Two-electron density-matrix bounds for singlet Ge₂ at 4.1 Å, (8e, 8o)

The bond is stretched from 2.41 to 4.1 Å. H is the Coulomb Hamiltonian of 8 electrons in the 8 natural orbitals of a ¹Ag CASSCF/def2-SVP solution, with 28 inner orbitals (7 ag, 1 b₁g, 3 b₂g, 3 b₃g, 1 au, 7 b₁u, 3 b₂u, 3 b₃u) kept full. This finite model is defined by its integrals in double precision, and its lower bounds say nothing about the continuum.

Orbitals (D2h labels; main atomic weights):
1 (ag): σ; Ge 4s 99%
2 (b₁u): σ*; Ge 4s 98%
3 (ag): σ; Ge 4p 100%
4 (b₂u): π; Ge 4p 100%
5 (b₃g): π*; Ge 4p 100%
6 (b₁u): σ*; Ge 4p 99%
7 (b₃u): π; Ge 4p 92%
8 (b₂g): π*; Ge 4p 94%

The determinant Φ with occupations |22220000⟩ lies at −4149.9470 hartree. E is H's lowest singlet eigenvalue, in millihartree (mEh) from there, and −E will be called the correlation energy. How closely does each positivity condition bound E, and what does it forbid?

Energy bounds are rounded outwards (lower ones down, upper ones up). The gaps and percentages that follow come from the printed numbers, and are rounded down where marked ≥.

⟨H⟩ is linear in the one- and two-electron density matrices (the moments), so its minimum under conditions that every state obeys is a lower bound, here certified in interval arithmetic. The minimizing moments are called the optimum. With annihilators a, occupations n = a†a and their total N, ⟨B†B⟩ ≥ 0 for any linear combination B of monomials aa (D), a†a† (Q) or a†a (G). For aaa (T1) or a†aa (T2), the three-electron terms cancel in ⟨B†B + BB†⟩ ≥ 0. The moments are spin-invariant, and obey the sum rules ⟨X(N − 8)⟩ = ⟨XS_z⟩ = 0 for X = 1 or a†a. So the 8 electrons form 10 singlet and 18 triplet pairs, as do the 8 holes. The 202 distinct moments fill blocks of these sizes.
operators | Ag | B₁g | B₂g | B₃g | Au | B₁u | B₂u | B₃u
D, Q, spin 0 | 10 | 2 | 4 | 4 | 2 | 6 | 4 | 4
D, Q, spin 1 | 2 | 2 | 4 | 4 | 2 | 6 | 4 | 4
G, spin 0 | 12 | 4 | 8 | 8 | 4 | 12 | 8 | 8
G, spin 1 | 12 | 4 | 8 | 8 | 4 | 12 | 8 | 8
T1, spin 1/2 | 26 | 16 | 21 | 21 | 16 | 26 | 21 | 21
T1, spin 3/2 | 6 | 8 | 7 | 7 | 8 | 6 | 7 | 7
T2, spin 1/2 | 80 | 48 | 64 | 64 | 48 | 80 | 64 | 64
T2, spin 3/2 | 32 | 24 | 28 | 28 | 24 | 32 | 28 | 28

H couples Φ by V = 112 mEh to a function with occupations |22202000⟩ that lies Δ = 33 above it, so those two alone reach about Δ/2 − √(V² + Δ²/4) = −97. Full CI (264 ¹Ag functions) gives a state Ψ with the leading weights |22220000⟩ 0.372, |22202000⟩ 0.253, |22111100⟩ 0.155, |22020200⟩ 0.099, |22002200⟩ 0.084, |11220011⟩ 0.0062 and occupations 1.966, 1.963, 1.456, 1.140, 0.861, 0.542, 0.036, 0.036. With such a weight, Φ may lie well above the Hartree–Fock determinant, which would make relative gaps look smaller. Ψ proves E ≤ −192.848 and is numerically exact, so a lower bound's gap to that is its own slack. Among cheaper upper bounds, CISD (30 functions) gives −149, CISDT (80 functions) gives −150 and CISDTQ (184 functions) gives −189.6.

In the ladder, Pauli caps each spin orbital at one electron. An eigenvalue is the least value of a condition's mean square over B with coefficients of norm 1, and the last column has those below −10⁻⁵ of the next two conditions, at each optimum.
conditions | E ≥ | gap | gap over −E | seconds | eigenvalues
D | −4212 | 4019.152 | 2084% | 0.02 | Q −3.0, G −12
D+Pauli | −2988 | 2795.152 | 1449% | 0.02 | Q −1.0, G −6.0
DQ | −2080 | 1887.152 | 979% | 0.03 | G −3.0, T1 −0.50
DG | −243.2 | 50.352 | 26% | 0.05 | Q −0.14, T1 −0.14
DQG | −204.17 | 11.322 | 5.9% | 0.06 | T1 −0.043, T2 −0.067
DQG+T1 | −196.05 | 3.202 | 1.7% | 0.1 | T2 −0.012
DQG+T2 | −193.286 | 0.438 | 0.23% | 0.5 | T1 −0.00036
DQG+T1+T2 | −193.252 | 0.404 | 0.21% | 0.6 | –

D alone lets orbital 2 [σ*] hold 3.96 electrons, and Pauli closes 30% of the D gap.

The D+Pauli optimum violates Q, for example on orbitals 2 [σ*] and 7 [π]. For B = a†₂↑a†₇↑, B†B = (1−n₂↑)(1−n₇↑) = 1 − n₂↑ − n₇↑ + n₂↑n₇↑ has the mean 0.010 in Ψ, but −0.952 in that optimum. In all, Q closes 32% of the D+Pauli gap. Imposing this inequality alone gives E ≥ −2952, or 4.0% of the gain from Q. All of Q on these 2 orbitals gives E ≥ −2940, or 5.3% of that gain.

The DQ optimum violates G, for example on orbitals 7 [π] and 8 [π*]. Take B₁ = a†₈↑a₇↓ and B₂ = a†₇↑a₈↓.
rounded mean of | Ψ | DQ
B₁†B₁ = n₇↓(1−n₈↑) = n₇↓ − n₇↓n₈↑ | 0.009 | −0.250
B₂†B₂ = (1−n₇↑)n₈↓ = n₈↓ − n₇↑n₈↓ | 0.009 | −0.250
B₁†B₂ = a†₇↓a₈↑a†₇↑a₈↓ = −a†₇↑a†₇↓a₈↓a₈↑ | −0.009 | 1.250
The last column's −0.250 for B₁ is already impossible, and the cross term makes it worse. For B = B₁ − B₂, ⟨B†B⟩ = −0.250 − 0.250 − 2×1.250 = −3.000, against 0.036 in Ψ. In all, G closes 99.4% of the DQ gap. Imposing this 2×2 block alone gives E ≥ −2050, or 1.6% of the gain from G. All of G on these 2 orbitals gives E ≥ −2036, or 2.3% of that gain.

The DG optimum violates Q, for example on orbitals 1 [σ], 2 [σ*], 3 [σ] and 6 [σ*]. Take B₁ = a†₁↑a†₂↓ and B₂ = a†₃↑a†₆↓.
rounded mean of | Ψ | DG
B₁†B₁ = (1−n₁↑)(1−n₂↓) = 1 − n₁↑ − n₂↓ + n₁↑n₂↓ | 0.008 | 0.017
B₂†B₂ = (1−n₃↑)(1−n₆↓) = 1 − n₃↑ − n₆↓ + n₃↑n₆↓ | 0.029 | 0.016
B₁†B₂ = a₂↓a₁↑a†₃↑a†₆↓ = a†₃↑a†₆↓a₂↓a₁↑ | 0.000 | 0.060
In the last column the cross term's size exceeds the Cauchy–Schwarz limit √(0.017×0.016) = 0.016. For B = B₁ − B₂, ⟨B†B⟩ = 0.017 + 0.016 − 2×0.060 = −0.087, against 0.037 in Ψ. In all, Q closes 78% of the DG gap. Imposing this 2×2 block alone gives E ≥ −242.7, or 1.3% of the gain from Q. All of Q on these 4 orbitals gives E ≥ −235.4, or 20% of that gain.

The DQG optimum violates T1, for example on orbitals 3 [σ], 4 [π], 5 [π*] and 6 [σ*]. Take B₁ = a₆↓a₆↑a₄↑ and B₂ = a₆↑a₅↓a₃↑ (braces are anticommutators).
rounded mean of | Ψ | DQG
{B₁†, B₁} = n₄↑n₆↑n₆↓ + (1−n₄↑)(1−n₆↑)(1−n₆↓) = 1 − n₄↑ − n₆↑ − n₆↓ + n₄↑n₆↑ + n₄↑n₆↓ + n₆↑n₆↓ | 0.366 | 0.444
{B₂†, B₂} = n₃↑n₅↓n₆↑ + (1−n₃↑)(1−n₅↓)(1−n₆↑) | 0.107 | 0.033
{B₁†, B₂} = −[n₆↑ + (1−n₆↑)]a†₄↑a†₆↓a₅↓a₃↑ = −a†₄↑a†₆↓a₅↓a₃↑ | −0.192 | −0.162
In the last column the cross term's size exceeds the Cauchy–Schwarz limit √(0.444×0.033) = 0.121. For B = B₁ + 2B₂, ⟨B†B + BB†⟩ = 0.444 + 4×0.033 − 4×0.162 = −0.072, against 0.026 in Ψ. In all, T1 closes 72% of the DQG gap. Imposing this 2×2 block alone gives E ≥ −204.01, or 2.0% of the gain from T1. All of T1 on these 4 orbitals gives E ≥ −203.22, or 12% of that gain.

The DQG optimum violates T2, for example on orbitals 3 [σ], 4 [π], 5 [π*] and 6 [σ*]. Take B₁ = a†₄↓a₅↑a₃↑ and B₂ = a†₃↓a₆↑a₃↑.
rounded mean of | Ψ | DQG
{B₁†, B₁} = n₃↑(1−n₄↓)n₅↑ + (1−n₃↑)n₄↓(1−n₅↑) = n₄↓ − n₃↑n₄↓ + n₃↑n₅↑ − n₄↓n₅↑ | 0.366 | 0.428
{B₂†, B₂} = n₃↑(1−n₃↓)n₆↑ + (1−n₃↑)n₃↓(1−n₆↑) | 0.107 | 0.032
{B₁†, B₂} = −[n₃↑ + (1−n₃↑)]a†₃↓a†₅↑a₆↑a₄↓ = −a†₃↓a†₅↑a₆↑a₄↓ | −0.192 | −0.162
In the last column the cross term's size exceeds the Cauchy–Schwarz limit √(0.428×0.032) = 0.117. For B = B₁ + 2B₂, ⟨B†B + BB†⟩ = 0.428 + 4×0.032 − 4×0.162 = −0.092, against 0.026 in Ψ. In all, T2 closes 96% of the DQG gap. Imposing this 2×2 block alone gives E ≥ −203.95, or 2.0% of the gain from T2. All of T2 on these 4 orbitals gives E ≥ −202.96, or 11% of that gain.

The DQG+T1 optimum violates T2, for example on orbitals 1 [σ], 2 [σ*], 3 [σ] and 6 [σ*]. Take B₁ = a†₂↓a₆↑a₃↑ and B₂ = a†₂↓a₂↑a₁↑.
rounded mean of | Ψ | DQG+T1
{B₁†, B₁} = (1−n₂↓)n₃↑n₆↑ + n₂↓(1−n₃↑)(1−n₆↑) = n₂↓ − n₂↓n₃↑ − n₂↓n₆↑ + n₃↑n₆↑ | 0.0545 | 0.0576
{B₂†, B₂} = n₁↑n₂↑(1−n₂↓) + (1−n₁↑)(1−n₂↑)n₂↓ | 0.0009 | 0.0003
{B₁†, B₂} = [(1−n₂↓) + n₂↓]a†₃↑a†₆↑a₂↑a₁↑ = a†₃↑a†₆↑a₂↑a₁↑ | 0.0006 | 0.0151
In the last column the cross term's size exceeds the Cauchy–Schwarz limit √(0.0576×0.0003) = 0.0042. For B = B₁ − 3B₂, ⟨B†B + BB†⟩ = 0.0576 + 9×0.0003 − 6×0.0151 = −0.0303, against 0.0590 in Ψ. In all, T2 closes 87% of the DQG+T1 gap. Imposing this 2×2 block alone gives E ≥ −195.91, or 5.0% of the gain from T2. All of T2 on these 4 orbitals gives E ≥ −195.43, or 22% of that gain.

The optima's moments, here and above, are uncertified. In this selection, n with no arrow counts both spins, and S is an orbital's spin.
rounded mean of | Ψ | DQG+T1+T2 | DQG+T1 | DQG | DQ
n₁ | 1.966 | 1.966 | 1.964 | 1.942 | 1.000
n₂ | 1.963 | 1.962 | 1.959 | 1.939 | 1.000
n₃ | 1.456 | 1.457 | 1.454 | 1.491 | 1.000
n₄ | 1.140 | 1.154 | 1.164 | 1.141 | 1.000
n₅ | 0.861 | 0.846 | 0.825 | 0.857 | 1.000
n₆ | 0.542 | 0.539 | 0.523 | 0.506 | 1.000
n₇ | 0.036 | 0.038 | 0.058 | 0.063 | 1.000
n₈ | 0.036 | 0.038 | 0.054 | 0.061 | 1.000
a†₅↑a†₅↓a₄↓a₄↑ | −0.413 | −0.411 | −0.416 | −0.458 | −1.250
a†₆↑a†₆↓a₃↓a₃↑ | −0.350 | −0.349 | −0.354 | −0.404 | −1.080
a†₈↑a†₈↓a₂↓a₂↑ | −0.067 | −0.067 | −0.064 | −0.098 | −1.139
S₅·S₆ | −0.091 | −0.094 | −0.089 | −0.042 | 0.000
S₃·S₄ | −0.090 | −0.094 | −0.092 | −0.042 | 0.000

So −193.252 ≤ E ≤ −192.848. CISD provably holds at least 149/204.17 ≥ 72.9% of the correlation energy by DQG, and 149/193.252 ≥ 77.1% by DQG+T1+T2.